Ten strictly correlated electrons in a Gaussian dot with an exponential core

In the continuous plane, ten electrons have a density ρ that is the sum of a part ∝ exp(−2r), holding 1, and a part ∝ exp(−r²/25), holding 9. Pairs at distance d repel with w = 1/d. V is the least mean repulsion of any plan, a joint distribution of the 10 positions with density ρ.

Bounds on V and on integrals are rounded outwards (lower ones down, upper ones up), and percentages come from the printed numbers unless stated otherwise. The tangent's constant term is rounded down.

For a closed-form bound, project each position stereographically to a unit vector X in three dimensions, with r = 3 on the equator. Then 1/d = cc′/|X − X′| for c² = 6/(9 + r²). By its tangent in |X − X′|² near 1.5², 1/|X − X′| is at least 0.7037 + 0.2963 X·X′. The pair sums are squares of Σc and ΣcX less self-terms, and a mean square is at least the squared mean. With ∫ρc ≥ 5.202, ∫ρc² ≤ 2.987 and |∫ρcX| ≥ 0.35, this gives V ≥ ½[0.7037(5.202² − 2.987) + 0.2963(0.35² − 2.987)] ≥ 8.04.

Upper bounds. The mean number N(r) within r is 1, 2, … at r = 1.04, 1.82, 2.53, 3.19, 3.84, 4.50, 5.24, 6.13, 7.41. Cut ρ into 2000 thin annuli of equal weight, deal them into 200 equally likely configurations, optimize each one's angles and rotate it at random. Placing electrons at N(r) = t, 1 + t, 2 + t, … for 0 < t < 1 gives V ≤ 8.7825, the zigzag t, 2 − t, 2 + t, 4 − t, 4 + t, … gives 8.7287, and annealing the deal gives 8.7223 (6 s).

Lower bounds. Suppose w ≥ g = u(r) + u(r′) + Σ_{l≤L} K_l(r, r′) cos lθ at all radii and mutual angles θ, where each kernel K_l is positive semidefinite. Summed over all pairs and self-pairs, its term is a sum of squared multipole moments, which average at least those of ρ (zero for l > 0). So V ≥ 9∫ρu + ½∬ρρK₀ − ½Σ∫ρK_l(r, r). A semidefinite program finds g in 18 radial splines, and interval arithmetic checks it everywhere, lowering it slightly where needed. Gaps to the best plan are relative to its repulsion:
L | unknowns | V ≥ | gap | time | g at r = r′ = 3.8
0 | 171 | 6.7199 | 23% | 3 s | 0.132
1 | 342 | 8.1873 | 6.1% | 4 s | 0.184 + 0.071 cos θ
2 | 513 | 8.5836 | 1.6% | 4 s | 0.214 + 0.114 cos θ + 0.031 cos 2θ
3 | 684 | 8.6942 | 0.32% | 5 s | 0.231 + 0.139 cos θ + 0.049 cos 2θ + 0.014 cos 3θ
4 | 855 | 8.7138 | 0.097% | 7 s | 0.239 + 0.152 cos θ + 0.059 cos 2θ + 0.020 cos 3θ + 0.005 cos 4θ
6 | 1197 | 8.7145 | 0.089% | 9 s | 0.240 + 0.152 cos θ + 0.060 cos 2θ + 0.021 cos 3θ + 0.005 cos 4θ
Terms of g under 0.0005 in size are left out.

So 8.7145 ≤ V ≤ 8.7223. What follows is uncertified. In the best plan, multipole fluctuations account for 8% of the unrounded gap (l = 0), 20% (l = 1), 4% (l = 2), 7% (l = 3) and 5% (l = 4). The rest is any other l, w − g on the plan's pairs, and discretization.

The bound's derivative approximates the Kantorovich potential v = δV/δρ; a trap −v would balance the repulsion. The last three columns are averages over the best plan, for an electron at r and for the count within r:
r | N(r) | ρ | v − v(9.8) | r² × outward force | distance to nearest neighbour | count's variance
0.35 | 0.20 | 0.43 | 2.07 | 0.02 | 2.1 | 0.16
0.71 | 0.59 | 0.27 | 2.00 | 0.13 | 2.0 | 0.24
1.5 | 1.58 | 0.14 | 1.75 | 0.79 | 2.0 | 0.24
2.2 | 2.52 | 0.10 | 1.51 | 1.61 | 2.4 | 0.26
2.9 | 3.55 | 0.084 | 1.28 | 2.61 | 2.9 | 0.49
3.5 | 4.48 | 0.071 | 1.11 | 3.60 | 3.1 | 0.33
4.2 | 5.55 | 0.057 | 0.912 | 4.65 | 3.5 | 0.28
4.8 | 6.42 | 0.046 | 0.761 | 5.43 | 3.9 | 0.50
5.6 | 7.43 | 0.033 | 0.584 | 6.33 | 4.3 | 0.46
6.6 | 8.42 | 0.020 | 0.398 | 7.30 | 4.6 | 0.38
8.2 | 9.39 | 0.0078 | 0.168 | 8.24 | 5.7 | 0.24
9.8 | 9.81 | 0.0025 | 0 | 8.70 | 6.9 | 0.16

How closely the rounded series for g follow w at r = r′ = 3.8 (rounded and not yet lowered, they can slightly exceed it):
θ | w | L = 1 | L = 2 | L = 4 | L = 6
15° | 1.008 | 0.253 | 0.351 | 0.454 | 0.456
30° | 0.508 | 0.245 | 0.328 | 0.398 | 0.399
45° | 0.344 | 0.234 | 0.295 | 0.327 | 0.328
60° | 0.263 | 0.220 | 0.256 | 0.263 | 0.263
75° | 0.216 | 0.202 | 0.217 | 0.216 | 0.215
90° | 0.186 | 0.184 | 0.183 | 0.185 | 0.185
105° | 0.166 | 0.166 | 0.158 | 0.165 | 0.166
120° | 0.152 | 0.149 | 0.142 | 0.151 | 0.153
150° | 0.136 | 0.123 | 0.131 | 0.134 | 0.136
180° | 0.132 | 0.113 | 0.131 | 0.131 | 0.132

Each program's dual is a relaxed pair distribution. In any plan 10 + 2⟨Σ_{i<j} cos lθ⟩ is a mean square, but these distributions need to keep it nonnegative only for l ≤ L:
l | L = 1 | L = 2 | L = 4 | L = 6 | plan
1 | 0.1 | 0.2 | 0.4 | 0.4 | 0.3
2 | −70 | 1.4 | 0.6 | 0.6 | 0.5
3 | 32 | −57 | 4 | 4 | 3
4 | 76 | 42 | 6 | 6 | 6
5 | −24 | 8 | −4 | 1.1 | 2.2
6 | −35 | 50 | 43 | 39 | 32

Some of the plan's configurations, as radii and angles from the outermost, with their repulsion before rounding:
6.8 at 0°, 6.6 at 146°, 6.0 at 273°, 5.3 at 84°, 5.1 at 205°, 2.8 at 320°, 2.7 at 38°, 2.2 at 138°, 1.9 at 238°, 0.24 at 29°: repulsion 8.76
8.6 at 0°, 6.9 at 142°, 5.9 at 273°, 5.0 at 209°, 3.7 at 90°, 3.3 at 31°, 3.0 at 324°, 2.2 at 156°, 1.6 at 249°, 0.45 at 48°: repulsion 8.71
9.4 at 0°, 6.5 at 148°, 5.8 at 272°, 4.6 at 210°, 4.0 at 92°, 3.6 at 33°, 3.2 at 326°, 1.9 at 155°, 1.5 at 254°, 0.63 at 40°: repulsion 8.72
7.7 at 0°, 7.6 at 170°, 5.2 at 288°, 4.7 at 107°, 4.4 at 228°, 3.7 at 49°, 2.6 at 341°, 2.5 at 164°, 1.1 at 257°, 0.80 at 76°: repulsion 8.78
9.7 at 0°, 6.6 at 175°, 4.9 at 294°, 4.5 at 57°, 4.3 at 234°, 4.2 at 116°, 3.0 at 354°, 1.9 at 176°, 1.1 at 279°, 0.96 at 70°: repulsion 8.73